A one-dimensional mixture of two Bose gases with contact repulsion

Spinless particles fill an infinite line, with ħ = 1, total density 1 and pair potentials λc δ(x − x′). We bound the ground-state energy per particle, E, at λ = 0.05, 0.1, 1 and 2.

Species | Density | Mass | c with A | c with B
A (boson) | 0.8 | 1 | 5 | 4
B (boson) | 0.2 | 1 | 4 | 8

Bounds on E and e(γ) are rounded outwards (lower ones down, upper ones up). Gaps come from the printed numbers.

A Lieb–Liniger gas of density n, inverse mass μ and coupling g has the energy density μn³e(γ)/2, with γ = g/(μn). Here e rises from γ at weak coupling to π²/3, and is enclosed from its integral equation, at the unrounded γ. The lowest state of any symmetry is bosonic, so this is a lower bound for any set of species that share μ and g. Split H into such pieces, where the μ's of those that hold a species add to at most its 1/mass, and the g's of those that hold a pair to at most its λc. The pieces' energies add to a lower bound.

λ | Piece | n | μ | g | γ | e(γ) ≥ | Energy
0.05 | AB | 1 | 0.79 | 0.2 | 0.253 | 0.20323 | 0.080276
0.05 | A | 0.8 | 0.21 | 0.05 | 0.298 | 0.23441 | 0.012602
0.05 | B | 0.2 | 0.21 | 0.2 | 4.76 | 1.7284 | 0.001452
So E ≥ 0.09433.
0.1 | AB | 1 | 0.82 | 0.4 | 0.488 | 0.3584 | 0.14694
0.1 | A | 0.8 | 0.18 | 0.1 | 0.694 | 0.4796 | 0.02210
0.1 | B | 0.2 | 0.18 | 0.4 | 11.1 | 2.383 | 0.00172
So E ≥ 0.1707.
1 | AB | 1 | 0.87 | 4 | 4.60 | 1.699 | 0.7391
1 | A | 0.8 | 0.13 | 1 | 9.62 | 2.282 | 0.0759
1 | B | 0.2 | 0.13 | 4 | 154 | 3.205 | 0.0017
So E ≥ 0.816.
2 | AB | 1 | 0.94 | 8 | 8.51 | 2.193 | 1.0307
2 | A | 0.8 | 0.06 | 2 | 41.7 | 2.996 | 0.0460
2 | B | 0.2 | 0.06 | 8 | 667 | 3.270 | 0.0008
So E ≥ 1.077.

From above, a group of species shares one Lieb–Liniger wavefunction, with μ averaged over its particles and g over its pairs. Groups that overlap are independent, and add the mean field λc n n′ for each two of their species.

λ | Group | n | μ | g | γ | e(γ) ≤ | Energy
0.05 | AB | 1 | 1 | 0.24 | 0.240 | 0.19382 | 0.096910
So E ≤ 0.09691.
0.1 | AB | 1 | 1 | 0.48 | 0.480 | 0.3537 | 0.17685
So E ≤ 0.1769.
1 | AB | 1 | 1 | 4.8 | 4.80 | 1.736 | 0.8680
So E ≤ 0.868.
2 | AB | 1 | 1 | 9.6 | 9.60 | 2.282 | 1.1410
So E ≤ 1.141.

Method | λ = 0.05 | λ = 0.1 | λ = 1 | λ = 2
E ≥, pieces of one species (0.02 s per λ) | 0.06683 | 0.1190 | 0.511 | 0.642
E ≥, pieces of up to two species (0.02 s) | 0.09433 | 0.1707 | 0.816 | 1.077
E ≤, all independent | 0.09884 | 0.1831 | 1.152 | 1.923
E ≤, one group | 0.09691 | 0.1769 | 0.868 | 1.141
E ≤, all apart | 0.10967 | 0.1984 | 0.919 | 1.184
E ≤, best grouping | 0.09691 | 0.1769 | 0.868 | 1.141
best gap/upper bound | 2.7% | 3.5% | 6.0% | 5.6%